Two-electron density-matrix bounds for triplet thioformaldehyde (H₂CS), (10e, 9o)

The model geometry, chosen for the triplet, is Cs, with these bond lengths in Å: C–S 1.69; each C–H 1.10. Angles: H1–C–H2 119°, H1–C–S 119°. H is the Coulomb Hamiltonian of 10 electrons in the 9 natural orbitals of a ³A″ CASSCF/def2-SVP solution, with 7 inner orbitals (6 a′, 1 a″) kept full. This finite model is defined by its integrals in double precision, and its lower bounds say nothing about the continuum.

Orbitals (Cs labels; main atomic weights):
1 (a′): π(C–S); S 3p 82%, C 2p 17%
2 (a′): σ(C–S, C–H); C 2s 49%, H 1s 36%
3 (a″): σ(C–H); C 2p 56%, H 1s 40%
4 (a′): σ(C–S); S 3p 45%, C 2p 43%
5 (a′): π*(C–S); C 2p 79%, S 3p 17%
6 (a″): S 3p
7 (a′): σ*(C–S); S 3p 36%, C 2s 30%, C 2p 17%
8 (a′): σ*(C–H); H 1s 47%, C 2p 28%
9 (a″): σ*(C–H); H 1s 54%, C 2p 41%

The determinant Φ with occupations |222211000⟩ and unpaired spins up lies at −436.3266 hartree. E is H's lowest triplet eigenvalue, in millihartree (mEh) from there, and −E will be called the correlation energy. How closely does each positivity condition bound E, and what does it forbid?

Energy bounds are rounded outwards (lower ones down, upper ones up). The gaps and percentages that follow come from the printed numbers, and are rounded down where marked ≥.

⟨H⟩ is linear in the one- and two-electron density matrices (the moments), so its minimum under conditions that every state obeys is a lower bound, here certified in interval arithmetic. The minimizing moments are called the optimum. With annihilators a, occupations n = a†a and their total N, ⟨B†B⟩ ≥ 0 for any linear combination B of monomials aa (D), a†a† (Q) or a†a (G). For aaa (T1) or a†aa (T2), the three-electron terms cancel in ⟨B†B + BB†⟩ ≥ 0. With S_z = S = 1, the sum rules are ⟨X(N↑ − 6)⟩ = ⟨X(N↓ − 4)⟩ = ⟨XS₊⟩ = 0 for X = 1 or a†a. They fix 15 ↑↑, 24 ↑↓ and 6 ↓↓ electron pairs, and 3, 15 and 10 hole pairs. The 2,439 distinct moments fill blocks of these sizes.
operators | A′ | A″
D, Q, ΔS_z = 0 | 45 | 36
D, Q, ΔS_z = ±1 | 18 | 18
G, ΔS_z = 0 | 90 | 72
G, ΔS_z = ±1 | 45 | 36
T1, ΔS_z = ±1/2 | 162 | 162
T1, ΔS_z = ±3/2 | 38 | 46
T2, ΔS_z = ±1/2 | 540 | 513
T2, ΔS_z = ±3/2 | 162 | 162

H couples Φ by V = 89 mEh to a function with occupations |122121100⟩ that lies Δ = 1006 above it, so those two alone reach about Δ/2 − √(V² + Δ²/4) = −7.8. Full CI (3,804 ³A″ functions) gives a state Ψ with the leading weights |222211000⟩ 0.957, |122121100⟩ 0.0053, |222011200⟩ 0.0040, |220211002⟩ 0.0036, |211211011⟩ 0.0033, |211211101⟩ 0.0025 and occupations 1.989, 1.981, 1.975, 1.972, 1.009, 1.003, 0.029, 0.021, 0.020. Ψ proves E ≤ −69.245 and is numerically exact, so a lower bound's gap to that is its own slack. Among cheaper upper bounds, CISD (290 functions) gives −66.6, CISDT (1,246 functions) gives −67.43 and CISDTQ (2,664 functions) gives −69.198, with excitations counted by orbital occupations.

In the ladder, Pauli caps each spin orbital at one electron. An eigenvalue is the least value of a condition's mean square over B with coefficients of norm 1, and the last column has those below −10⁻⁵ of the next two conditions, at each optimum.
conditions | E ≥ | gap | gap over −E | seconds | eigenvalues
D | −5782 | 5712.755 | 8250% | 45 | Q −3.8, G −19
D+Pauli | −4435 | 4365.755 | 6305% | 13 | Q −1.0, G −7.4
DQ | −486 | 416.755 | 602% | 11 | G −1.3, T1 −0.35
DG | −86.14 | 16.895 | 24% | 27 | Q −0.014, T1 −0.014
DQG | −81.70 | 12.455 | 18% | 48 | T1 −0.0079, T2 −0.014
DQG+T1 | −73.14 | 3.895 | 5.6% | 49 | T2 −0.0027
DQG+T2 | −69.527 | 0.282 | 0.41% | 181 | –
DQG+T1+T2 | −69.527 | 0.282 | 0.41% | 159 | –

D alone lets orbital 2 [σ(C–S, C–H)] hold 4.35 electrons, and Pauli closes 24% of the D gap.

The D+Pauli optimum violates Q, for example on orbitals 1 [π(C–S)] and 6 [S 3p]. For B = a†₁↑a†₆↑, B†B = (1−n₁↑)(1−n₆↑) = 1 − n₁↑ − n₆↑ + n₁↑n₆↑ has the rounded mean 0.000 in Ψ, but −0.972 in that optimum. In all, Q closes 90% of the D+Pauli gap. Imposing this inequality alone gives E ≥ −4399, or 0.9% of the gain from Q. All of Q on these 2 orbitals gives E ≥ −4283, or 3.8% of that gain.

The DQ optimum violates G, for example on orbitals 7 [σ*(C–S)] and 9 [σ*(C–H)]. For B = a†₇↑a₉↓, B†B = (1−n₇↑)n₉↓ = n₉↓ − n₇↑n₉↓ has the mean 0.008 in Ψ, but −0.113 in that optimum. In all, G closes 97% of the DQ gap. Imposing this inequality alone gives E ≥ −484, or 0.5% of the gain from G. All of G on these 2 orbitals gives E ≥ −482, or 1.0% of that gain.

The DG optimum violates Q, for example on orbitals 1 [π(C–S)] and 5 [π*(C–S)]. Take B₁ = a†₁↑a†₅↓ and B₂ = a†₅↑a†₅↓.
rounded mean of | Ψ | DG
B₁†B₁ = (1−n₁↑)(1−n₅↓) = 1 − n₁↑ − n₅↓ + n₁↑n₅↓ | 0.0004 | 0.0008
B₂†B₂ = (1−n₅↑)(1−n₅↓) = 1 − n₅↑ − n₅↓ + n₅↑n₅↓ | 0.0004 | 0.0008
B₁†B₂ = −(1 − n₅↓)a†₅↑a₁↑ | 0.0001 | −0.0023
In the last column the cross term's size exceeds the Cauchy–Schwarz limit √(0.0008×0.0008) = 0.0008. For B = B₁ + B₂, ⟨B†B⟩ = 0.0008 + 0.0008 − 2×0.0023 = −0.0030, against 0.0010 in Ψ. In all, Q closes 26% of the DG gap. Imposing this 2×2 block alone gives E ≥ −86.10, or 0.9% of the gain from Q. All of Q on these 2 orbitals gives E ≥ −86.02, or 2.7% of that gain.

The DQG optimum violates T1, for example on orbitals 1 [π(C–S)] and 5 [π*(C–S)]. For B = a₅↓a₅↑a₁↓ (braces are anticommutators), {B†, B} = n₁↓n₅↑n₅↓ + (1−n₁↓)(1−n₅↑)(1−n₅↓) = 1 − n₁↓ − n₅↑ − n₅↓ + n₁↓n₅↑ + n₁↓n₅↓ + n₅↑n₅↓ has the mean 0.001 in Ψ, but −0.003 in that optimum. In all, T1 closes 69% of the DQG gap. Imposing this inequality alone gives E ≥ −81.58, or 1.4% of the gain from T1. All of T1 on these 2 orbitals gives E ≥ −81.58, or 1.4% of that gain.

The DQG optimum violates T2, for example on orbitals 1 [π(C–S)], 3 [σ(C–H)] and 9 [σ*(C–H)]. For B = a†₁↓a₉↓a₃↓, {B†, B} = (1−n₁↓)n₃↓n₉↓ + n₁↓(1−n₃↓)(1−n₉↓) = n₁↓ − n₁↓n₃↓ − n₁↓n₉↓ + n₃↓n₉↓ has the mean 0.005 in Ψ, but −0.002 in that optimum. In all, T2 closes 98% of the DQG gap. Imposing this inequality alone gains next to nothing. All of T2 on these 3 orbitals gains next to nothing.

T2 closes 93% of the DQG+T1 gap. Its eigenvalue −0.0027 at that optimum belongs to B = 0.27 a†₂↓a₃↓a₃↑ − 0.25 a†₉↑a₈↑a₃↑ + 0.24 a†₅↓a₇↓a₅↑ + 0.22 n₆↓a₂↑ + 0.22 a†₅↓a₈↓a₅↑ + …

The optima's moments, here and above, are uncertified. In this selection, n with no arrow counts both spins, and S is an orbital's spin.
rounded mean of | Ψ | DQG+T1+T2 | DQG+T1 | DQG | DQ
n₁ | 1.989 | 1.989 | 1.982 | 1.976 | 1.504
n₂ | 1.981 | 1.981 | 1.980 | 1.976 | 1.736
n₃ | 1.975 | 1.974 | 1.972 | 1.971 | 1.658
n₄ | 1.972 | 1.972 | 1.969 | 1.967 | 1.660
n₅ | 1.009 | 1.010 | 1.010 | 1.009 | 1.064
n₆ | 1.003 | 1.003 | 1.010 | 1.013 | 1.258
n₇ | 0.029 | 0.029 | 0.032 | 0.035 | 0.452
n₈ | 0.021 | 0.022 | 0.023 | 0.027 | 0.333
n₉ | 0.020 | 0.021 | 0.022 | 0.026 | 0.335
a†₇↑a†₇↓a₄↓a₄↑ | −0.063 | −0.063 | −0.064 | −0.072 | −0.102
a†₉↑a†₉↓a₃↓a₃↑ | −0.060 | −0.061 | −0.063 | −0.064 | −0.179
a†₈↑a†₈↓a₂↓a₂↑ | −0.036 | −0.036 | −0.040 | −0.054 | −0.032
S₅·S₆ | 0.244 | 0.244 | 0.242 | 0.239 | −0.039
S₄·S₇ | −0.005 | −0.005 | −0.005 | −0.006 | 0.004

So −69.527 ≤ E ≤ −69.245. CISD provably holds at least 66.6/81.70 ≥ 81.5% of the correlation energy by DQG, and 66.6/69.527 ≥ 95.7% by DQG+T1+T2.